Bounds on LiHe₂H⁶⁺ (75° rhombus, R = 1.25 bohr) carried over from other molecules

Two electrons move in the continuum around fixed nuclei: He(1), Li, He(2) and H go round a rhombus of side R, whose angle at He(1) is 75°, where R = 1.25. In atomic units Ĥ = h₁ + h₂ + 1/r₁₂, with h = −∇²/2 − 2/r_He(1) − 3/r_Li − 2/r_He(2) − 1/r_H. Energies omit the nuclear repulsion, 2·2/1.25 + 2·6/1.25 + 3/1.522 + 4/1.983 ≈ 16.788. The point group is C2v, with He(1) at (0, 0.99, −0.19), Li at (0, 0, 0.57), He(2) at (0, −0.99, −0.19) and H at (0, 0, −0.95). How well do certified results for other charges and sizes bound the energy E of its lowest singlet and triplet, with no new integral?

Bounds are rounded outwards (lower ones down, upper ones up), with L/κ and its weighted sum rounded down and the cost of missing charge up. Percentages come from the printed numbers.

Let another molecule have the certified lower bound L, and fit on some of these centres when enlarged κ times. Scaling gives κT − ΣZ/r + 1/r₁₂ ≥ L/κ with its charges Z, where T is the kinetic energy. Averaging over equivalent placings shares those charges out. From a library of solved molecules of comparable charge and size, a linear program picks some, with weights w that use no more repulsion than Ĥ has (Σw ≤ 1), and leave a share t = 1 − Σwκ ≥ 0 of T. If charges totalling z are missing once w is rounded down, they and tT are bounded like a hydrogenic atom, which costs z²/t for singlets and 5z²/(8t) for triplets. Then E is at least Σ wL/κ less that cost. Each row names a molecule, its charges and the centres that it is put on, and κ is the first two centres' distance here over that in the molecule (rounded up if irrational). The linear program is run with molecules of up to two, three and then four centres, and a run is left out if it closes under a tenth of the remaining gap to the direct upper bound below.

singlets of diatomics | L | κ | Z at He(1) | Z at Li | Z at H | L/κ | w
Li₂⁴⁺ (3, 3) on He(1), Li | −11.539 | 1.25/2 = 0.625 | 1.5 | 3 | 0 | −18.463 | 0.144
Li₂⁴⁺ (3, 3) on Li, H | −11.539 | 1.521904/2 ≈ 0.76096 | 0 | 3 | 3 | −15.164 | 0.333
B₂⁸⁺ (5, 5) on He(1), Li | −34.558 | 1.25/1 = 1.25 | 2.5 | 5 | 0 | −27.647 | 0.313
C₂¹⁰⁺ (6, 6) on He(1), He(2) | −44.857 | 1.983383/1.25 ≈ 1.58671 | 6 | 0 | 0 | −28.271 | 0.166
weighted sum |  | 0.99804354 | 1.9945 | 2.996 | 0.999 | −21.0548 | 0.956

With z = 2·0.0055 + 0.004 + 0.001 and t = 0.00195646, E ≥ −21.0548 − 0.1309 = −21.1857.

singlets of up to four centres | L | κ | Z at He(1) | Z at Li | Z at H | L/κ | w
Li₂⁴⁺ (3, 3) on He(1), Li | −11.539 | 1.25/2 = 0.625 | 1.5 | 3 | 0 | −18.463 | 8/53
B₂⁸⁺ (5, 5) on He(1), Li | −34.558 | 1.25/1 = 1.25 | 2.5 | 5 | 0 | −27.647 | 14/53
LiH₃⁴⁺ (1, 3, 1, 1) on He(1), Li, He(2), H | −11.115 | 1.25/1.5 = 5/6 | 1 | 3 | 1 | −13.338 | 3/53
He₃H⁵⁺ (2, 2, 2, 1) on He(1), Li, He(2), H | −11.621 | 1.25/1.25 = 1 | 2 | 2 | 1 | −11.621 | 6/53
He₄⁶⁺ (2, 2, 2, 2) on He(1), Li, He(2), H | −13.685 | 1.25/1.25 = 1 | 2 | 2 | 2 | −13.685 | 22/53
weighted sum |  | 1 | 2 | 3 | 1 | −17.8410 | 1

No charge is missing, so E ≥ −17.8410. From above, the library's best singlet trial function for this shape, that of LiHeH₂⁵⁺ (1, 3, 1, 2) on He(1), Li, He(2), H, with κ = 1, has T ≤ 6.693, 1/r₁₂ ≤ 1.379 and Σ1/r ≥ 1.733 at He(1)/He(2), 4.878 at Li and 1.706 at H, so E ≤ 6.693 + (1.379 − 4·1.733 − 3·4.878 − 1.706) ≤ −15.200.

triplets of diatomics | L | κ | Z at He(1) | Z at Li | Z at H | L/κ | w
LiHe³⁺ (3, 2) on Li, H | −8.111 | 1.521904/2.5 ≈ 0.60877 | 0 | 3 | 2 | −13.324 | 0.481
BBe⁷⁺ (5, 4) on Li, H | −25.865 | 1.521904/1.5 ≈ 1.01461 | 0 | 5 | 4 | −25.493 | 0.009
B₂⁸⁺ (5, 5) on He(1), Li | −34.001 | 1.25/1 = 1.25 | 2.5 | 5 | 0 | −27.201 | 0.301
C₂¹⁰⁺ (6, 6) on He(1), He(2) | −44.837 | 1.983383/1.25 ≈ 1.58671 | 6 | 0 | 0 | −28.258 | 0.172
C₂¹⁰⁺ (6, 6) on He(1), He(2) | −43.352 | 1.983383/1.5 ≈ 1.32226 | 6 | 0 | 0 | −32.787 | 0.034
weighted sum |  | 0.99607082 | 1.9885 | 2.993 | 0.998 | −20.8010 | 0.997

With z = 2·0.0115 + 0.007 + 0.002 and t = 0.00392918, E ≥ −20.8010 − 0.1629 = −20.9639.

triplets of up to four centres | L | κ | Z at He(1) | Z at Li | Z at H | L/κ | w
CBe⁸⁺ (6, 4) on Li, He(1) | −33.279 | 1.25/1.25 = 1 | 2 | 6 | 0 | −33.279 | 0.25
He₃H⁵⁺ (2, 2, 2, 1) on He(1), Li, He(2), H | −10.790 | 1.25/1.25 = 1 | 2 | 2 | 1 | −10.790 | 0.5
He₄⁶⁺ (2, 2, 2, 2) on He(1), Li, He(2), H | −12.601 | 1.25/1.25 = 1 | 2 | 2 | 2 | −12.601 | 0.25
weighted sum |  | 1 | 2 | 3 | 1 | −16.8650 | 1

No charge is missing, so E ≥ −16.8650. From above, the library's best triplet trial function for this shape, that of LiH₃⁴⁺ (1, 3, 1, 1) on He(1), Li, He(2), H, with κ = 5/6, has T ≤ 5.979, 1/r₁₂ ≤ 0.645 and Σ1/r ≥ 1.496 at He(1)/He(2), 3.755 at Li and 1.706 at H, so E ≤ 5.979/(5/6)² + (0.645 − 4·1.496 − 3·3.755 − 1.706)/(5/6) ≤ −13.362.

Solving this system directly shows the losses. In brackets is each bound's distance from the direct upper bound, relative to the ionization energy (the ion's ground energy, from a separate trial function, less this level's upper bound: −8.499 + 15.426 = 6.927 for ¹A₁, −8.499 + 13.714 = 5.215 for ³A₁):

spin | direct enclosure | direct, without electron repulsion | carried lower bounds | carried upper bound
singlet | [−15.4265173, −15.4264591] | −17.006 (23%) | −21.1857 (83%), −17.8410 (35%) | −15.200 (3.3%)
triplet | [−13.714979, −13.714814] | −14.523 (15%) | −20.9639 (139%), −16.8650 (60%) | −13.362 (6.8%)